Exact dimer ground states of a spin-½ chain with one dimer per cell

Each cell n ∈ ℤ has spins aₙ and bₙ of length ½ (ħ = 1), in that order. With Tₙ = aₙ + bₙ,

H = D + λV, D = Σₙ 0.5 Tₙ², V = Σₙ [bₙ·Tₙ₊₂ + aₙ₊₁·Tₙ + 2 bₙ₊₂·Tₙ].

Singlets on these dimers have energy 0. Bracket the range −λ₋ ≤ λ ≤ λ₊ in which no state is lower.

Bounds are rounded outwards (lower ones down, upper ones up). Percentages come from the printed bounds.

If C is a spin, or a sum of spins, outside a dimer of total spin T, and has length at most ℓ, then −r T²/2 ≤ C·T ≤ ℓ T²/2, with r = 1 for ℓ = ½ and ℓ + 1 otherwise, the triplet being the worst case. H ≥ 0 as long as each dimer's term in D pays for its terms in λV.

For λ > 0, the terms of V, grouped by dimer, obey (bₙ₋₂ + aₙ₊₁ + bₙ₊₂)·Tₙ + bₙ₊₂·Tₙ ≥ −(5/2 + 1) Tₙ²/2, so λ₊ ≥ 2/7.

Any state with ⟨λV⟩ < 0 wins once |λ| > ⟨D⟩/|⟨V⟩|. Trial states that gained little or nothing are left out. As a product state that repeats every cell, couple a₁ with b₃ to a singlet, so that ⟨a₁·b₃⟩ = −3/4. Per cell this has ⟨D⟩ = 3/4 and ⟨V⟩ = −3/2, so λ₊ ≤ 1/2. The best state of a finite run, with singlets elsewhere, gives λ₊ ≤ 0.4518 on a₁…b₄ (total spin 0), 0.4102 on a₁…b₅ (0) and 0.3878 on a₁…b₆ (0). Sharing each term among its copies in a cluster, equally or optimally, gives these lower bounds on λ₊:

best cluster tried of each length | equal shares | optimized | short of 0.3878 by | time
a₁…b₃ | 0.209 | 0.2499 | 36% | 0.02 s
b₁…b₄ | 0.227 | 0.262 | 32% | 0.03 s
a₁…b₄ | 0.252 | 0.263 | 32% | 0.04 s
b₁…b₅ | 0.254 | 0.296 | 24% | 0.07 s
a₁…b₅ | 0.264 | 0.311 | 20% | 0.2 s
b₁…b₆ | 0.266 | 0.314 | 19% | 0.8 s
a₁…b₆ | 0.2719 | 0.318 | 18% | 6 s

So 0.318 ≤ λ₊ ≤ 0.3878. The lower bound comes from the row a₁…b₆, and the upper from the finite run a₁…b₆, by separate certificates that are not printed.

For λ < 0, the terms of −V, grouped by dimer, obey −(bₙ₋₂ + aₙ₊₁ + bₙ₊₂)·Tₙ − bₙ₊₂·Tₙ ≥ −(3/2 + 1/2) Tₙ²/2, so λ₋ ≥ 1/2.

As a product state that repeats every cell, point a₁, b₁ up. Per cell this has ⟨D⟩ = 1 and ⟨V⟩ = 2, so λ₋ ≤ 1/2. So λ₋ = 1/2 exactly.